The hyperfine ground state of an organic radical with 26 nuclei

A spin 1/2, S₁, has H = Σ A S₁·I (model values, MHz) with 6 × ¹H (I = 1/2, A = 24), 9 × ¹H (I = 1/2, A = 10), 4 × ¹H (I = 1/2, A = 8), 6 × ²H (I = 1, A = −15) and 1 × ¹⁴N (I = 1, A = −50). Bound the lowest energy E₀.

Bounds are rounded outwards (lower ones down, upper ones up), term by term in the sums for δ. Errors come from the printed bounds.

E₀ is at least the sum of the minima of H's parts, and for spins a ≤ b a dot product lies between −a(b+1) and ab. Nucleus by nucleus, E₀ ≥ −6×24×(1/2)×(1/2 + 1) − 9×10×(1/2)×(1/2 + 1) − 4×8×(1/2)×(1/2 + 1) − 6×15×(1/2)×1 − 50×(1/2)×1 = −269.5.

Call the groups' total spins S₂ to S₆. A star of bonds has no sign problem, so by Perron–Frobenius the ground state has each at its largest size, K = 6×1/2 = 3 for S₂, 9×1/2 = 9/2 for S₃, 4×1/2 = 2 for S₄, 6×1 = 6 for S₅ and 1 for S₆. Lieb–Mattis gives its total spin, S = |3 + 9/2 + 2 − 6 − 1 − 1/2| = 2. The collinear state gives E₀ ≤ −(1/2)×(24×3 + 10×9/2 + 8×2 + 15×6 + 50×1) = −136.5, and group by group E₀ ≥ −24×(1/2)×(3 + 1) − 10×(1/2)×(9/2 + 1) − 8×(1/2)×(2 + 1) − 15×(1/2)×6 − 50×(1/2)×1 = −157.5.

Slice the couplings into nested layers, each with one coupling to a sum of spins S(…):
  14 S₁·S₂ ≥ −14×(1/2)×(3 + 1) = −28
  2 S₁·S(2,3) ≥ −2×(1/2)×(15/2 + 1) = −8.5
  8 S₁·S(2,3,4) ≥ −8×(1/2)×(19/2 + 1) = −42
  −15 S₁·S₅ ≥ −15×(1/2)×6 = −45
  −50 S₁·S₆ ≥ −50×(1/2)×1 = −25
So E₀ ≥ −148.5.

The negative couplings give at least −70, and the positive ones can be treated better. For spin 1/2 and A > 0 the ground state has every group up and the central spin down, mixed with single flip-flops. Its energy is −ΣAK/2 − δ, where the secular equation reads δ = Σ A²K/(2ΣAK + 2δ − A). Here 2ΣAK = 266 and A²K = 24²×3 = 1728, 10²×9/2 = 450, 8²×2 = 128. The right side falls with δ, so upper and lower bounds alternate, starting from half the largest A:
  δ ≤ 12 gives δ ≥ 1728/266 + 450/280 + 128/282 ≥ 6.496 + 1.607 + 0.453 = 8.556
  δ ≥ 8.556 gives δ ≤ 1728/259.112 + 450/273.112 + 128/275.112 ≤ 6.669 + 1.648 + 0.466 = 8.783
  δ ≤ 8.783 gives δ ≥ 1728/259.566 + 450/273.566 + 128/275.566 ≥ 6.6572 + 1.6449 + 0.4644 = 8.7665
  δ ≥ 8.7665 gives δ ≤ 1728/259.533 + 450/273.533 + 128/275.533 ≤ 6.6582 + 1.6452 + 0.4646 = 8.768
So E₀ ≥ −70 − (266/4 + 8.768) = −145.268.

From above, couple spins of sizes a and b to c (a ⊗ b → c), step by step. In a coupled state Sᵢ acts as gᵢS(X) (projection theorem), with g = 1 at first. Joining X to Y adds the energy G times the product S(X)·S(Y), where G = Σ A gᵢgⱼ over the bonds between them:
  Align S(1,5,6) to 15/2: g = 1/15 for spin 1/2, 2/15 for spin 1 and 4/5 for spin 6, inner bonds −15×3 − 50×0.5 = −70.
  Align S(2,3,4) to 19/2: g = 4/19 for spin 2, 6/19 for spin 3 and 9/19 for spin 9/2.
  S(1,5,6) with S(2,3,4), 15/2 ⊗ 19/2 → 2: product (6 − 63.75 − 99.75)/2 = −78.75, G = 24×(1/15)×(6/19) + 10×(1/15)×(9/19) + 8×(1/15)×(4/19) = 14/15, energy −73.5.
So E₀ ≤ −70 − 73.5 = −143.5, with S = 2.

Diagonalizing 1800 states certifies −144.483 ≤ E₀ ≤ −144.482 MHz. Measured from the upper end, and relative to the 7.982 that it gains below the collinear state, the errors are 1566% for nuclei, 163% for groups, 50% for layers, 9.8% for δ and 12% for the coupled state. At total Sᶻ = 2, ⟨Sᶻ⟩ ≈ −0.326 for S₁, 2.069 for S₂, 3.360 for S₃, 1.534 for S₄, −3.979 for S₅ and −0.658 for S₆.